Bottom of the lowest band, from local energies, in a simple cubic lattice with space group Pn3̄m

A particle in the infinite continuum has H = −∇² + V, where

V = 0.1 C₁ + 0.3 C₂ + 0.1 C₃
C₁ = cos(x + y) − cos(x − y) + cyclic
C₂ = cos x cos y cos z
C₃ = cos 2x + cos 2y + cos 2z

Lengths are in units of a/2π and energies of (2πħ/a)²/2m, for a cube of side a. Reciprocal vectors G = (h, j, l) have integer entries, and |G|² = h² + j² + l². Bound the least energy E₀, which is measured from V's mean. “+ cyclic” adds the two images, under x → y → z → x, of all the terms before it in its sum.

Bounds are rounded outwards (lower ones down, upper ones up). Percentages come from the printed numbers.

Term by term V ≥ −(0.1×6 + 0.3×1 + 0.1×3) = −1.2, and subdividing the cell proves V ≥ v = −0.901. To improve on E₀ ≥ −0.901, write H = (∇ + ∇S)†·(∇ + ∇S) + ε, with S real and periodic. Here ε = V + ∇²S − |∇S|² is the local energy of exp(−S). The first term is nonnegative and annihilates exp(−S), so min ε ≤ E₀ ≤ max ε (Barta).

Build S from C₁, C₂ and C₃. Each symmetrized wave C below has −∇²C = tC, so its coefficient in ∇Cᵢ·∇Cⱼ is that in CᵢCⱼ times (tᵢ + tⱼ − t)/2.

wave | t | size at most
C₁ | 2 | 6
C₂ | 3 | 1
C₃ | 4 | 3
C₄ = cos 2x sin y sin z + cyclic | 6 | 3
C₅ = cos(2x + 2y) + cos(2x − 2y) + cyclic | 8 | 6
C₆ = sin 2x sin 2y cos z + cyclic | 9 | 3
C₇ = sin 3x sin y + sin 3x sin z + cyclic | 10 | 6
C₈ = cos 3x cos y cos z + cyclic | 11 | 3
C₉ = cos 2x cos 2y cos 2z | 12 | 1
C₁₀ = cos 4x + cos 4y + cos 4z | 16 | 3

C₁² = 3 − 2 C₁ − 2 C₃ − 4 C₄ + (1/2) C₅, so |∇C₁|² = 6 − 2 C₁ + 4 C₄ − C₅
C₁C₂ = −(1/2) C₆, so ∇C₁·∇C₂ = C₆
C₁C₃ = −C₁ − 2 C₄ − C₇, so ∇C₁·∇C₃ = −2 C₁ + 2 C₇
C₂² = 1/8 + (1/8) C₃ + (1/16) C₅ + (1/8) C₉, so |∇C₂|² = 3/8 + (1/8) C₃ − (1/16) C₅ − (3/8) C₉
C₂C₃ = (3/2) C₂ + (1/2) C₈, so ∇C₂·∇C₃ = 3 C₂ − C₈
C₃² = 3/2 + C₅ + (1/2) C₁₀, so |∇C₃|² = 6 − 2 C₁₀

For S = s₁C₁ + s₂C₂ + s₃C₃, ε has mean −6 s₁² − 0.375 s₂² − 6 s₃², and its terms include C₁ times 0.1 − 2 s₁ + 2 s₁² + 4 s₁s₃, C₂ times 0.3 − 3 s₂ − 6 s₂s₃ and C₃ times 0.1 − 4 s₃ − 0.125 s₂².

The coefficients 0.05, 0.1 and 0.025 would make ∇²S cancel V. Tuned for a term-by-term estimate, S = 0.056 C₁ + 0.095 C₂ + 0.025 C₃ gives
ε = −0.025950375 − 0.000128 C₁ + 0.00075 C₂ − 0.001128125 C₃ − 0.012544 C₄ + 0.0037000625 C₅ − 0.01064 C₆ − 0.0056 C₇ + 0.00475 C₈ + 0.003384375 C₉ + 0.00125 C₁₀.
The waves add up to at most 0.15164 in size, so E₀ ≥ −0.1776.

Tuned for the true minimum, S = 0.058 C₁ + 0.081 C₂ + 0.024 C₃ gives
ε = −0.026100375 − 0.003704 C₁ + 0.045336 C₂ + 0.003179875 C₃ − 0.013456 C₄ + 0.0037740625 C₅ − 0.009396 C₆ − 0.005568 C₇ + 0.003888 C₈ + 0.002460375 C₉ + 0.001152 C₁₀.
At (0, 0, π), ε ≈ −0.0450, and subdivision proves −0.0473 ≤ ε ≤ 0.085 everywhere.

Since min ε is concave in S, it can be maximized numerically, and then proved by subdivision. The listed waves join S in order of their terms' sizes in the last ε above. The shortfall is measured from the upper end of −0.025453 ≤ E₀ ≤ −0.025452, which Ritz's method and a Schur complement give in 793 fully symmetric functions (the ground state is positive, so it has that symmetry).

waves in S | rounded coefficients of C₁, C₂, C₃ | E₀ ≥ | relative shortfall | time
C₁, C₂ and C₃ | 0.057, 0.081, 0.024 | −0.0452 | 78% | 1.1 s
+ C₄, C₇ | 0.056, 0.093, 0.023 | −0.0392 | 54% | 4.1 s
+ C₅, C₆, C₈ | 0.055, 0.093, 0.024 | −0.0288 | 13% | 0.6 s
+ C₉, C₁₀ | 0.056, 0.094, 0.024 | −0.0270 | 6.1% | 0.7 s
+ 10 more from the previous row's ε | 0.055, 0.095, 0.025 | −0.02558 | 0.50% | 1.0 s

Add one wave to C₁, C₂ and C₃ and optimize again, for six of the seven others. C₄ with a rounded coefficient of −0.00062 gives E₀ ≥ −0.0446 (removing 3.0% of the shortfall), C₅ with −0.00016 gives −0.0446 (3.0%), C₆ with −0.00098 gives −0.0418 (17%) and C₇ with −0.00041 gives −0.0426 (13%). C₈ and C₁₀ each remove little or nothing.

Second-order perturbation theory gives −0.1²×3/2 − 0.3²×(1/8)/3 − 0.1²×(3/2)/4 ≈ −0.02250, which is provably too high, by about 12% of |E₀|.